An electron in a plane with charges 2 and −3 at a separation of 0.4: finding a lower bound with a short, complete proof

An electron moves in the xz plane around two fixed point charges on the z axis: A, of charge 2, at z = −0.2, and B, of charge −3, at z = 0.2. Its distances are a from A and b from B. E is the ground-state energy. In atomic units, without the constant Coulomb energy between A and B,
  H = −∇²/2 + V, with V = 3/b − 2/a.
A large variational calculation gives E ≈ −1.03646 (computed), and the continuum starts at 0. The task is to prove a lower bound without a basis set.

Use the elliptic coordinates λ = 5(a + b)/2 and μ = 5(a − b)/2, and let p = λ² − μ², so that λ ≥ 1, −1 ≤ μ ≤ 1 and V = 5λ/p + 25μ/p. The lowest state is unique and has no nodes, so it is a function of λ and μ. With Δ = ∇²,
  |∇λ|² = 25(λ² − 1)/p, |∇μ|² = 25(1 − μ²)/p, ∇λ·∇μ = 0, Δλ = 25λ/p, Δμ = −25μ/p.

The local energy of φ = exp(−S) is
  W = Hφ/φ = V + ΔS/2 − |∇S|²/2.
For any state ψ of this form, integration by parts gives ⟨ψ|H − W|ψ⟩ = ∫|∇ψ − ψ∇φ/φ|²/2 ≥ 0, so E ≥ inf W (Barta's inequality). Here S must be finite inside the region. It may have cusps, but no kink across a line, which would add a delta function to W. To be checked by hand, the proof must be short, so allow at most 25 terms in the numerator of W minus a constant, as one fraction in λ and μ. Limits are for ε → 0⁺. Proved bounds are rounded outwards.

A beam search adds simple terms to S one at a time, within that limit, with constants sized from the variational calculation. At each step it keeps up to three forms of S, judged by their gap to the computed E and the length of the numerator, and in all it tries about 130. The steps below retrace the winning form, and show in hindsight that all but the last fall short of the final bound. Each new term is compared with others that are picked afterwards, from those that do clearly worse, or from the best few of those that are too long for the search.

Start with S = αλ + βμ, for which
  W = −25α²(λ² − 1)/(2p) − 25β²(1 − μ²)/(2p) + 5(5α + 2)λ/(2p) + 25(2 − β)μ/(2p).
A search over simple configurations finds a few that bound inf W from above.
  At λ = 1, μ = ε − 1 (at A), εW tends to C₁ = 25α/4 + 25β/4 − 10, which must not be negative.
  At λ = 1/ε + 1, μ = 0.5 (far away, on the side of B), W tends to W₁ = −25α²/2.
  At λ = 1, μ = −0.5 (between A and B, 0.10 from A), W is W₂ = −25β²/2 + 50α/3 + 25β/3 − 10.
So inf W ≤ 2W₁/3 + W₂/3 + 3C₁/4 = −25α²/3 − 25β²/6 + 1475α/144 + 1075β/144 − 65/6 = −40015/9216 − 25(96α − 59)²/27648 − 25(48β − 43)²/13824. Whatever the coefficients, that is at most −4.3.

Some candidates for a term γf, with all the coefficients optimized (computed):
  f | terms in the numerator | best γ | inf W
  ln(3 + λ) | 11 | 1.8 | −1.9
  ln(λ) | 7 | 0.30 | −2.5
The winning form has f = ln(3 + λ), for which Δf = (25λ/(3 + λ) − 25(λ² − 1)/(3 + λ)²)/p, so that S = αλ + βμ + γ ln(3 + λ) and
  W = −25β²(1 − μ²)/(2p) + 5(5α + 2)λ/(2p) + 25(2 − β)μ/(2p) + 25γλ/(2p(3 + λ)) − 25γ(λ² − 1)/(2p(3 + λ)²) − 25(α + γ/(3 + λ))²(λ² − 1)/(2p).
A search over simple configurations finds a few that bound inf W from above.
  At λ = 1, μ = −0.75 (between A and B, 0.050 from A), W is W₁ = −25β²/2 + 200α/7 + 150β/7 + 50γ/7 − 220/7.
  At λ = 2, μ = −2/3 (0.27 from A), W is W₂ = −675α²/64 − 135αγ/32 − 125β²/64 − 27γ²/64 + 225α/32 + 75β/32 + 63γ/64 − 15/8.
So inf W ≤ 189W₁/829 + 640W₂/829 = −6750α²/829 − 2700αγ/829 − 7225β²/1658 − 270γ²/829 + 9900α/829 + 5550β/829 + 1980γ/829 − 7140/829, which is concave. Whatever the coefficients, that is at most −1.66.

Some candidates for a term δf, with all the coefficients optimized (computed):
  f | terms in the numerator | best δ | inf W
  ln(2 − μ) | 21 | −1.8 | −1.15
  1/λ | 15 | −0.021 | −1.84
  μ⁴ | 26 | 0.017 | −1.60
  λμ² | 22 | 0.013 | −1.81
The winning form has f = ln(2 − μ), for which Δf = (25μ/(2 − μ) − 25(1 − μ²)/(2 − μ)²)/p, so that S = αλ + βμ + γ ln(3 + λ) + δ ln(2 − μ).
The optimum has α ≈ 0.200, β ≈ 0.348, γ ≈ 1.78 and δ ≈ −1.82. To leave room to round the coefficients, aim for E ≥ −1.16.

Round the coefficients to fractions one at a time, optimizing the rest again. Repeat with larger denominators, and keep the shortest proof found. With S = 0.2λ + 0.3475μ + 1.78 ln(3 + λ) − 1.825 ln(2 − μ),
  p(V + 1.16) = 5λ + 1.16λ² + 25μ − 1.16μ²
  pΔS/2 = 2.5λ + 22.25λ/(3 + λ) − 22.25(λ² − 1)/(3 + λ)² − 4.34375μ − 22.8125μ/(2 − μ) + 22.8125(1 − μ²)/(2 − μ)²
  p|∇S|²/2 = 12.5(0.2 + 1.78/(3 + λ))²(λ² − 1) + 12.5(1 − μ²)(0.3475 + 1.825/(2 − μ))²
The variables separate, as p(W + 1.16) = F + G with
  F = 7.5λ + 1.16λ² + 22.25λ/(3 + λ) − 22.25(λ² − 1)/(3 + λ)² − 12.5(0.2 + 1.78/(3 + λ))²(λ² − 1)
  G = 20.65625μ − 1.16μ² − 22.8125μ/(2 − μ) + 22.8125(1 − μ²)/(2 − μ)² − 12.5(1 − μ²)(0.3475 + 1.825/(2 − μ))²
Numerically, F is lowest near λ = 1.00, at 14.223, and G near μ = −1.00, at −14.212. As p > 0, it is enough to prove F ≥ 14.22 and G ≥ −14.22.
Clearing the denominators of F,
  N = 200(3 + λ)²(F − 14.22) = −6985 + 12166λ − 5817λ² + 512λ³ + 132λ⁴
Put λ = 1 + w, with w ≥ 0. Then
  N = 8 + 2596w − 3489w² + 1040w³ + 132w⁴
Rounding each coefficient down gives N ≥ 2Q, where
  Q = 4 + 1295w − 1745w² + 520w³ + 66w⁴
    Its terms come closest to cancelling near w = 1.4, so try simple squares, including some that are small there, and choose among them by linear programming:
    = 79w(4 − 3w)² + 16w²(3 − 2w)² + 4 + 31w + 7w² + w³ + 2w⁴
Clearing the denominators of G,
  M = 12800(2 − μ)²(14.22 + G) = 4000 + 25760μ + 61767μ² + 43568μ³ + 4473μ⁴
Put μ = 1 − 2v, with 0 ≤ v ≤ 1. Then
  M = 139568 − 595780v + 877236v² − 491680v³ + 71568v⁴ = 30150(1 − v)(2 − 3v)² + 6(1 − 3v + 2v²)²(3161 + 69v) + 1656v³(1 − v²) + 2 + 2v + 12v² + 224v³ + 672v⁴
In the final forms, every term is a product of squares and of factors that are nonnegative in the allowed ranges, so W ≥ −1.16 everywhere, and E ≥ −1.16.